Building Bazley's bound for ¹Σ⁺, ³Σ⁺ and ³Π in NeO¹⁶⁺ at R = 0.25 bohr

Two electrons move in the continuum around fixed nuclei: Ne and O are a distance R apart, where R = 0.25. In atomic units Ĥ = h₁ + h₂ + 1/r₁₂, with h = −∇²/2 − 10/r_Ne − 8/r_O. Energies omit the nuclear repulsion, 80/0.25 = 320. The point group is C∞v, of whose rotations about the z axis only multiples of 45° are used to sort the states. In each of the sectors ¹Σ⁺ (totally symmetric), ³Σ⁺ and ³Π (transforming like x), the levels are E₀ ≤ E₁ ≤ …, with each multiplet counted once. Which configurations carry the lower bound on E₀?

Bounds are rounded outwards (lower ones down, upper ones up). Gaps and percentages come from the printed numbers.

The states of h below −7.9 are counted by the eigenvalues above 1 of its Birman–Schwinger kernel. Expanding that in 1300 Sturmians, with a bound on the rest, shows that eigenvalue number 31 is at most 0.941, so there are only 30: 10×σ + 6×π + 3×δ + φ. Gaussian orbitals |i⟩ approximate those, and 2×π + 3×σ more, marked °, allow for correlation. Bounds on their residuals prove h ≥ Σ eᵢ|i⟩⟨i| − 7.9(1 − P), where P projects on all 37. These are the main ones used below, with their radius about the centre of charge, their mean inverse distance from each kind of centre (which shows where they sit) and their e:

orbital | √⟨r²⟩ | ⟨1/r_Ne⟩ | ⟨1/r_O⟩ | e
1σ | 0.179 | 8.91 | 5.78 | −86.219
2σ | 0.249 | 5.75 | 7.28 | −54.453
1π | 0.367 | 3.40 | 3.24 | −33.912
3σ | 0.508 | 2.92 | 2.47 | −28.496
4σ | 0.66 | 2.18 | 2.41 | −20.619
5σ | 0.57 | 2.33 | 2.37 | −19.432
2π | 0.61 | 2.07 | 2.09 | −18.423
3π | 0.84 | 1.67 | 1.61 | −16.016
6σ | 1.0 | 1.48 | 1.33 | −14.129
7σ | 1.3 | 1.18 | 1.26 | −11.078
6π | 1.5 | 0.98 | 0.96 | −9.280
10σ | 1.7 | 0.89 | 0.82 | −8.419
7π° | 0.56 | 3.92 | 4.31 | −1.316
11σ° | 0.51 | 4.81 | 7.35 | −1.289
12σ° | 0.53 | 7.03 | 6.02 | −1.027
8π° | 0.65 | 4.49 | 3.54 | −0.094
13σ° | 0.63 | 7.55 | 4.37 | 2.967

Without repulsion a configuration has its bare energy, the sum of its e. A state with an electron outside P is only known to lie above −86.219 − 7.9 = −94.119, a ceiling on every bound from these orbitals. Bazley's projection restores part of the repulsion: by Cauchy–Schwarz, 1/r₁₂ is at least the operator that is (Q r₁₂ Q)⁻¹ on a set Q of configurations and 0 elsewhere, so that replacement lowers every level. A bound is set either by an eigenvalue of the matrix inside Q or by something left outside. Q starts from the lowest configuration. Each later step adds the lowest one outside if that holds the bound down, and otherwise the one that gains most at that step. The first few give a certificate: with their bare energies D on a diagonal and a rounded matrix M ≥ Q r₁₂ Q, completing squares in D + M⁻¹ − x leaves as many negative ones as there are eigenvalues below x. That is done with the exact M⁻¹ and shown rounded, without terms under 0.0005, and rounding M and x can leave it a little below the table's row for the same configurations. The conclusions use each table's last row, and not these short certificates.

¹Σ⁺ has 13·14/2 (σ⊗σ) + 8·9/2 (π⊗π) + 3·4/2 (δ⊗δ) + 1·2/2 (φ⊗φ) = 134 configurations. From above, 256 correlated Gaussians give −166.6068, which leaves 5.8312 to recover from bare (1σ)².

added to Q | its bare energy | bound set by | E₀ ≥ | recovered
(1σ)² | −86.219 − 86.219 = −172.438 | Q's matrix | −167.983 | 76.4%
(2σ)² | −54.453 − 54.453 = −108.906 | Q's matrix | −167.830 | 79.0%
1σ 3σ | −86.219 − 28.496 = −114.715 | Q's matrix | −167.711 | 81.1%
1σ 13σ° | −86.219 + 2.967 = −83.252 | Q's matrix | −167.627 | 82.5%
1σ 6σ | −86.219 − 14.129 = −100.348 | Q's matrix | −167.566 | 83.6%
1σ 10σ | −86.219 − 8.419 = −94.638 | Q's matrix | −167.494 | 84.8%
1σ 2σ | −86.219 − 54.453 = −140.672 | Q's matrix | −167.454 | 85.5%
all 134 |  | Q's matrix | −167.068 | 92.1%

For the first three, with x = −167.724:

rows of M | rows of M⁻¹, to four decimals | diagonal of D + M⁻¹ − x
0.225  −0.049  −0.057 | 4.7277  0.7099  0.5077 | 0.0137
−0.049  0.307  0.027 | 0.7099  3.3797  −0.1030 | 62.1977
−0.057  0.027  0.493 | 0.5077  −0.1030  2.0927 | 55.1017

The quadratic form is about 62.198(v₂ + 0.011v₁ − 0.002v₃)² + 55.102(v₃ + 0.009v₁)² + 0.0009v₁². Outside Q nothing is below 1σ 2σ at −140.672, so E₀ ≥ −167.724, against the table's −167.711.

³Σ⁺ has 13·12/2 (σ⊗σ) + 8·7/2 (π⊗π) + 3·2/2 (δ⊗δ) = 109 configurations. From above, 256 correlated Gaussians give −137.2383, which leaves 3.4337 to recover from bare 1σ 2σ.

added to Q | its bare energy | bound set by | E₀ ≥ | recovered
1σ 2σ | −86.219 − 54.453 = −140.672 | Q's matrix | −137.683 | 87.0%
2σ 3σ | −54.453 − 28.496 = −82.949 | Q's matrix | −137.634 | 88.5%
1σ 4σ | −86.219 − 20.619 = −106.838 | Q's matrix | −137.600 | 89.5%
1σ 12σ° | −86.219 − 1.027 = −87.246 | Q's matrix | −137.561 | 90.6%
1σ 7σ | −86.219 − 11.078 = −97.297 | Q's matrix | −137.533 | 91.4%
2σ 11σ° | −54.453 − 1.289 = −55.742 | Q's matrix | −137.502 | 92.3%
2σ 5σ | −54.453 − 19.432 = −73.885 | Q's matrix | −137.487 | 92.8%
all 109 |  | Q's matrix | −137.327 | 97.4%

For the first three, with x = −137.615:

rows of M | rows of M⁻¹, to four decimals | diagonal of D + M⁻¹ − x
0.336  −0.055  −0.055 | 3.0617  0.2853  0.2370 | 0.0047
−0.055  0.547  0.052 | 0.2853  1.8688  −0.1257 | 56.5348
−0.055  0.052  0.648 | 0.2370  −0.1257  1.5734 | 32.3504

The quadratic form is about 56.535(v₂ + 0.005v₁ − 0.002v₃)² + 32.350(v₃ + 0.007v₁)² + 0.0015v₁². Outside Q nothing is below 1σ 3σ at −114.715, so E₀ ≥ −137.615, against the table's −137.600.

³Π has 13·8 (σ⊗π) + 8·3 (π⊗δ) + 3·1 (δ⊗φ) = 131 configurations. From above, 256 correlated Gaussians give −117.1814, which leaves 2.9496 to recover from bare 1σ 1π.

added to Q | its bare energy | bound set by | E₀ ≥ | recovered
1σ 1π | −86.219 − 33.912 = −120.131 | Q's matrix | −117.604 | 85.7%
1σ 3π | −86.219 − 16.016 = −102.235 | Q's matrix | −117.531 | 88.1%
1σ 8π° | −86.219 − 0.094 = −86.313 | Q's matrix | −117.488 | 89.6%
1σ 6π | −86.219 − 9.280 = −95.499 | Q's matrix | −117.433 | 91.5%
1π 3σ | −33.912 − 28.496 = −62.408 | Q's matrix | −117.402 | 92.5%
2σ 2π | −54.453 − 18.423 = −72.876 | Q's matrix | −117.390 | 92.9%
2σ 7π° | −54.453 − 1.316 = −55.769 | Q's matrix | −117.379 | 93.3%
all 131 |  | Q's matrix | −117.267 | 97.1%

For the first three, with x = −117.498:

rows of M | rows of M⁻¹, to four decimals | diagonal of D + M⁻¹ − x
0.397  −0.098  −0.044 | 2.6446  0.3675  0.3161 | 0.0116
−0.098  0.805  −0.116 | 0.3675  1.3360  0.3403 | 16.5990
−0.044  −0.116  0.503 | 0.3161  0.3403  2.0942 | 33.2792

The quadratic form is about 33.279(v₃ + 0.009v₁ + 0.010v₂)² + 16.596(v₂ + 0.022v₁)² + 0.0006v₁². Outside Q nothing is below 1σ 2π at −104.642, so E₀ ≥ −117.498, against the table's −117.488.

Taking out of the full Q every configuration with an orbital of one symmetry lowers the bounds by:

orbitals | ¹Σ⁺ | ³Σ⁺ | ³Π
σ | 5.370 (to bare (1σ)²) | 3.345 (to bare 1σ 2σ) | 2.864 (to bare 1σ 1π)
π | 0.147 | 0.029 | 2.864 (to bare 1σ 1π)
δ | under 0.001 | under 0.001 | 0.012
φ | under 0.001 | unused | under 0.001

The full bounds took 12 s. In the vector that attains each (uncertified), the slack comes from the projected repulsion and from replacing h by e. Those two parts reach from the unrounded bound up to that vector's own true energy, and so need not add up to the gap to the Gaussians' upper bound. That gap is also given relative to the ionization energy (the ion's ground energy, from a separate trial function, less this level's upper bound: −86.206 + 166.606 = 80.400 for ¹Σ⁺, −86.206 + 137.238 = 51.032 for ³Σ⁺, −86.206 + 117.181 = 30.975 for ³Π).

sector | leading weights | true − projected repulsion | ⟨h₁ + h₂⟩ − bare | gap
¹Σ⁺ | (1σ)² 0.998, 1σ 2σ 0.00038, 1σ 3σ 0.00028 | 5.7459 − 5.2999 = 0.4460 | 0.0316 | 0.4612 (0.57%)
³Σ⁺ | 1σ 2σ 0.999, 1σ 4σ 0.00014 | 3.3851 − 3.3245 = 0.0606 | 0.0325 | 0.0887 (0.17%)
³Π | 1σ 1π 0.998, 1σ 3π 0.00091, 1σ 8π° 0.00023 | 2.9005 − 2.8297 = 0.0708 | 0.0209 | 0.0856 (0.28%)